Relaxation of a shock in a biased exclusion process with up to 4 particles a site

A particle hops from a site with a to a neighbour with b at rate u(a)v(b) times 16/17 to the right and 1/17 to the left, where u(1…4) = 1, 1, 2, 3 and v(0…3) = 3, 3, 3, 1. Detailed balance makes minus the generator similar to a symmetric H = Σhᵢ on the infinite chain. Bound Δ, the infimum of its positive spectrum over finite changes to the empty chain, the full chain and the kink that is empty on the left and full on the right.

All bounds are rounded outwards (lower ones down, upper ones up). The percentage width comes from the printed bounds, as does the percentage after “at least”, which is rounded down.

By occupations, minus the generator has these nonzero blocks on one bond:
01 10 (and 1 more with this spectrum): [[3,−3], [−48,48]]/17, eigenvalues 0, 3
02 11 20: [[3,−3,0], [−48,51,−3], [0,−48,48]]/17, eigenvalues 0, 39/17, 63/17
03 12 21 30: [[6,−6,0,0], [−48,51,−3,0], [0,−48,51,−3], [0,0,−96,96]]/17, eigenvalues 0, 39/17, 63/17, 6
04 13 22 31 40: [[9,−9,0,0,0], [−16,22,−6,0,0], [0,−48,51,−3,0], [0,0,−96,97,−1], [0,0,0,−144,144]]/17, eigenvalues 0, 1.28, 3.18, 5.89, 8.65
14 23 32 41: [[9,−9,0,0], [−16,22,−6,0], [0,−96,97,−1], [0,0,−144,144]]/17, characteristic polynomial x(289x³ − 4624x² + 20773x − 20790), eigenvalues 0, 1.40, 5.95, 8.66
24 33 42: [[9,−9,0], [−32,34,−2], [0,−144,144]]/17, characteristic polynomial x(289x² − 3179x + 5922), eigenvalues 0, 2.38, 8.62
The largest eigenvalue of any block is at most 87/10. The slowest blocks on two bonds are
002 011 020 101 110 200: [[3,−3,0,0,0,0], [−48,54,−3,−3,0,0], [0,−48,51,0,−3,0], [0,−48,0,51,−3,0], [0,0,−48,−48,99,−3], [0,0,0,0,−48,48]]/17, characteristic polynomial x(x − 3)(289x² − 1734x + 2313)(289x² − 2601x + 4914), eigenvalues 0, (51 − 12√2)/17, 2.70, 3, (51 + 12√2)/17, …
3 particles: eigenvalues 0, 2.03, 2.69, 2.91, 4.00, …
4 particles: eigenvalues 0, 1.21, 2.57, 3.00, 3.34, …
5 particles: eigenvalues 0, 1.38, 2.42, 3.27, 4.10, …
7 particles: eigenvalues 0, 1.74, 2.90, 3.51, 3.69, …
8 particles: eigenvalues 0, 1.12, 2.24, 3.29, 4.40, …
9 particles: eigenvalues 0, 1.27, 2.74, 4.20, 6.74, …
244 334 343 424 433 442: [[9,−9,0,0,0,0], [−32,37,−3,−2,0,0], [0,−48,51,0,−3,0], [0,−144,0,153,−9,0], [0,0,−48,−32,82,−2], [0,0,0,0,−144,144]]/17, eigenvalues 0, 2.00, 3.28, 4.64, 8.64, …

Upper bounds. A lone particle or hole has the band w(1 − (8/17)cos k), with w = 3, so Δ ≤ 27/17. A kink's sector has exactly one zero mode, so by min–max the second level of any truncation is at least Δ. The configurations …0044…, …001344…, …0010344…, …002244…, …0014344… give [[9,−9,0,0,0], [−16,28,−3,−6,−3], [0,−48,60,0,0], [0,−48,0,63,0], [0,−48,0,0,63]]/17, whose lowest level is about 0.0517 and whose second is at most 1.37. A droplet, a few particles in the empty chain or holes in the full one, has no zero mode, so its first level counts. It is taken up to translation, at k = 0. Keeping more and more configurations:
sector of | configurations kept | Δ ≤ | seconds, including any abandoned larger truncations
…0044… | 5, 23, 226 | 1.37, 1.079, 1.03701 | 0.7
…00144… | 7, 29, 272 | 1.45, 1.26, 1.23 | 0.6
…00244… | 8, 32, 290 | 2.23, 1.76, 1.60 | 0.7
…00344… | 7, 29, 272 | 2.47, 1.58, 1.46 | 0.8
…00200… | 3, 5, 9, 15, 31 | 2.36, 2.34, 2.34, 2.34, 2.34 | 0.04
…00300… | 6, 15, 45, 120, 496 | 3.80, 3.66, 3.64, 3.64, 3.64 | 1
…00400… | 7, 22, 95, 372 | 4.96, 4.53, 4.45, 4.45 | 1
…004100… | 12, 45, 238 | 5.72, 5.35, 5.31 | 1
…44244… | 3, 5, 9, 15, 31 | 3.49, 3.22, 3.15, 3.14, 3.14 | 0.04
…44144… | 6, 15, 45, 120, 496 | 5.55, 4.80, 4.64, 4.62, 4.62 | 1
…44044… | 7, 22, 95, 372 | 7.66, 6.73, 6.11, 6.04 | 1
…440344… | 12, 45, 238 | 7.81, 7.44, 7.29 | 1

Lower bounds. Let εₘ be the least nonzero level of m consecutive terms with open ends. Terms more than 1 apart commute, so their products are ≥ 0, and ‖h‖ ≤ 8.7. Squaring the block and adding its translates, as Knabe did, then gives Δ ≥ (mεₘ − 8.7)/(m − 1), which no length below makes positive. More flexibly, a semidefinite program makes Σᵢⱼhᵢhⱼ/(m − |i − j|) − γΣhᵢ/m + Y⊗1 − 1⊗Y ≥ 0 on the block, where Y acts on the excited states of m − 1 terms, within each class of strings that they connect. Over all translates Y cancels and only distant products are missing, so H² ≥ γH and Δ ≥ γ.
m | largest matrix | εₘ ≥ | particles in it | unknowns in Y | γ | seconds
2 | 19 | 1.124 | 8 | 30 | 1.0293 | 0.1
3 | 85 | 1.072 | 8 | 813 | 1.03601 | 1
4 | 381 | 1.050 | 12 | – | not run | 0.7

What mattered at m = 3. Each version of that inequality is limited by a worst block state (uncertified), whose products at distance 0, 1, … add up to about the best γ, in units of its energy. With Y = 0 it has 69, 25, 6% of its energy on successive terms, whereas Y forces equal shares.
version | % of its energy in the leading parts of h, by particles n on the bond | products by distance | γ
Y = 0 | n = 4: 65, n = 7: 20, n = 6: 11, n = 5: 4 | 1.798, −0.965, 0.0001 | 0.832
no products beyond distance 1 | n = 4: 80, n = 7: 8, n = 1: 5, n = 6: 4, the rest: 3 | 1.576, −0.545 | 1.0307
full | n = 4: 80, n = 7: 8, n = 6: 5, n = 1: 4, the rest: 3 | 1.572, −0.538, 0.002 | 1.03601

So 1.03601 ≤ Δ ≤ 1.03701, a width of 0.096% of the upper bound. The sector of …0044… therefore has a level at least 34% below the lone particle's and hole's bands.